A moment hierarchy for spins 1 on a square orthobicupola

All 16 sites have spin s = 1. H = Σ J Sᵢ·Sⱼ over 32 bonds:
J = 1 on the path 1–2–…–8, 1–8, 1–9, 1–13, 2–9, 2–13, 3–10, 3–14, 4–10, 4–14, 5–11, 5–15, 6–11, 6–15, 7–12, 7–16, 8–12, 8–16, 9–10, 9–12, 10–11, 11–12, 13–14, 13–16, 14–15, 15–16
It has 4.3×10⁷ states and 16 site symmetries. Enclose its ground-state energy E₀.

Bounds are rounded outwards (lower ones down, upper ones up). Gaps and percentages come from the printed bounds.

Luttinger–Tisza. As a matrix, J + diag(μ) ⪰ 0 for μ = 2 on {1…8} and 4 on {9…16}. Then H + ½Σ μSᵢ² is a sum of squares, and E₀ ≥ −½Σ μ s(s+1) = −½(8×2×2 + 8×4×2) ≥ −48.000. With s² instead, unentangled states have ⟨H⟩ ≥ −24.000.

Or split H into solvable pieces and their symmetry images, and add up the minima. S(A) sums the spins on the sites A:
  0.5 S₁·S(8,9,13) ≥ −0.5×1×(3 + 1) = −2 [8 images]
  S(9,11)·S(10,12) ≥ −2×(2 + 1) = −6; likewise S(13,15)·S(14,16)
  0.25 S(1,2,9)² ≥ 0 [8 images]
Pairs in several pieces get their full J: 2×0.5 = 1 on 1–2, 1–8, 1–9 (and pairs equivalent by symmetry). Subtract the squares' s(s+1) terms, 6×2 = 12. So E₀ ≥ −8×2 − 2×6 − 12 = −40. Luttinger–Tisza's optimum would make S(9,11)·S(10,12) ≈ −8.0, below its minimum.

From above, couple spins of sizes a and b to c (a ⊗ b → c), step by step. In a coupled state Sᵢ acts as gᵢS(A) (projection theorem), with g = 1 at first. Joining A to B adds the energy K times the product S(A)·S(B), where K = Σ J gᵢgⱼ over the bonds between them:
  Align S(1,12,16) to 3: g = 1/3.
  Align S(3,9,13) to 3: g = 1/3.
  Align S(5,10,14) to 3: g = 1/3.
  Align S(7,11,15) to 3: g = 1/3.
  S(1,12,16) with S₈, 3 ⊗ 1 → 2: product (6 − 12 − 2)/2 = −4, K = 3×1×(1/3) = 1, energy −4; g scales by (12 − 4)/6 = 4/3 and −1/3.
  S₆ with S(7,11,15), 1 ⊗ 3 → 2: product (6 − 2 − 12)/2 = −4, K = 3×1×(1/3) = 1, energy −4; g scales by (2 − 4)/6 = −1/3 and 4/3.
  S₂ with S(3,9,13), 1 ⊗ 3 → 2: product (6 − 2 − 12)/2 = −4, K = 3×1×(1/3) = 1, energy −4; g scales by (2 − 4)/6 = −1/3 and 4/3.
  S₄ with S(5,10,14), 1 ⊗ 3 → 2: product (6 − 2 − 12)/2 = −4, K = 3×1×(1/3) = 1, energy −4; g scales by (2 − 4)/6 = −1/3 and 4/3.
  S(2,3,9,13) with S(6,7,11,15), 2 ⊗ 2 → 4: product (20 − 6 − 6)/2 = 4, K = 0, energy 0; g scales by 1/2 and 1/2.
  S(1,8,12,16) with S(4,5,10,14), 2 ⊗ 2 → 4: product (20 − 6 − 6)/2 = 4, K = 0, energy 0; g scales by 1/2 and 1/2.
  S(1,4,5,8,10,12,14,16) with S(2,3,6,7,9,11,13,15), 4 ⊗ 4 → 0: product (0 − 20 − 20)/2 = −20, K = 4×1×(−1/6)×(2/9) + 16×1×(2/9)×(2/9) = 52/81, energy −1040/81.
So E₀ ≤ −4×4 − 1040/81 = −2336/81, with S = 0.

Matrix-product states of spin 0 keeping 10, 30, 100 and 300 multiplets (7 s) certify E₀ ≤ −30.243, −30.704, −30.767 and −30.770. From below, minimize ⟨H⟩ over moments that obey ⟨O†O⟩ ≥ 0 for O in a growing span of operators, and two commutator conditions that any ground state meets. Quadratics are Sᵢ·Sⱼ, Sᵢ×Sⱼ and the symmetric traceless tensors SᵢᵃSⱼᵇ (also with i = j). Gaps are relative to the best trial energy, −30.770:
  the identity and the 16 spins, which is Luttinger–Tisza with the best μ (15 moments, <0.1 s): E₀ ≥ −48.000, gap 56%
  + quadratics on the 32 bonds (174 moments, 0.1 s): E₀ ≥ −31.610, gap 2.7%
  + quadratics on 80 pairs within distance 2 (511 moments, 0.6 s): E₀ ≥ −31.289, gap 1.7%
  + quadratics on all 120 pairs (568 moments, 0.9 s): E₀ ≥ −31.172, gap 1.3%
  + ⟨[H, Sᵢ·Sⱼ×Sₖ]⟩ = 0 (568 moments, 0.9 s): E₀ ≥ −31.149, gap 1.2%
  + ⟨[O†, [H, O]]⟩ ≥ 0 (568 moments, 4 s): E₀ ≥ −31.058, gap 0.94%
  + Sᵢ(Sⱼ·Sₖ) and Sᵢ·Sⱼ×Sₖ on connected sites (3393 moments, 22 s): E₀ ≥ −30.835, gap 0.21%
So −1.9272 ≤ E₀/16 ≤ −1.9231. Entanglement gains at least −24 + 30.77 = 6.77, and the enclosure's width, 0.065, is 0.96% of that.

The quadratics gain 16.828 in reaching −31.172. That bound falls to −32.438 (8% of the gain lost) without Sᵢ·Sⱼ, falls to −37.462 (37% of the gain lost) without Sᵢ×Sⱼ and falls to −31.175 (under 1% of the gain lost) without the tensors.

Uncertified mean ⟨Sᵢ·Sⱼ⟩ in the last relaxation (trial state in brackets), for 80 of the 120 pairs:
  distance 1: 0.655 (0.677) on 4 pairs like 1–2, −1.497 (−1.495) on 4 pairs like 1–8, −1.132 (−1.136) on 16 pairs like 1–9, −1.169 (−1.166) on 8 pairs like 9–10
  distance 2: −0.567 (−0.590) on 8 pairs like 1–3, 0.751 (0.758) on 16 pairs like 1–10, 0.860 (0.865) on 16 pairs like 1–12
  distance 3: −0.722 (−0.725) on 4 pairs like 1–4
  distance 4: 0.678 (0.683) on 4 pairs like 1–5
The pieces' gap of 30% arises as the trial state's unrounded correlations give 0.5 S₁·S(8,9,13) ≈ −1.88 against −2, S(9,11)·S(10,12) ≈ −4.7 against −6 and 0.25 S(1,2,9)² ≈ 0.70 against 0.

With ⟨H⟩ at most the trial energy, quadratics and commutators certify that in any ground state ⟨Sᵢ·Sⱼ⟩, averaged over the 4 pairs like 1–2, is in [0.056, 0.808], out of [−2, 1]. Likewise S(S+1) ≤ 1.5, so the total spin is 0.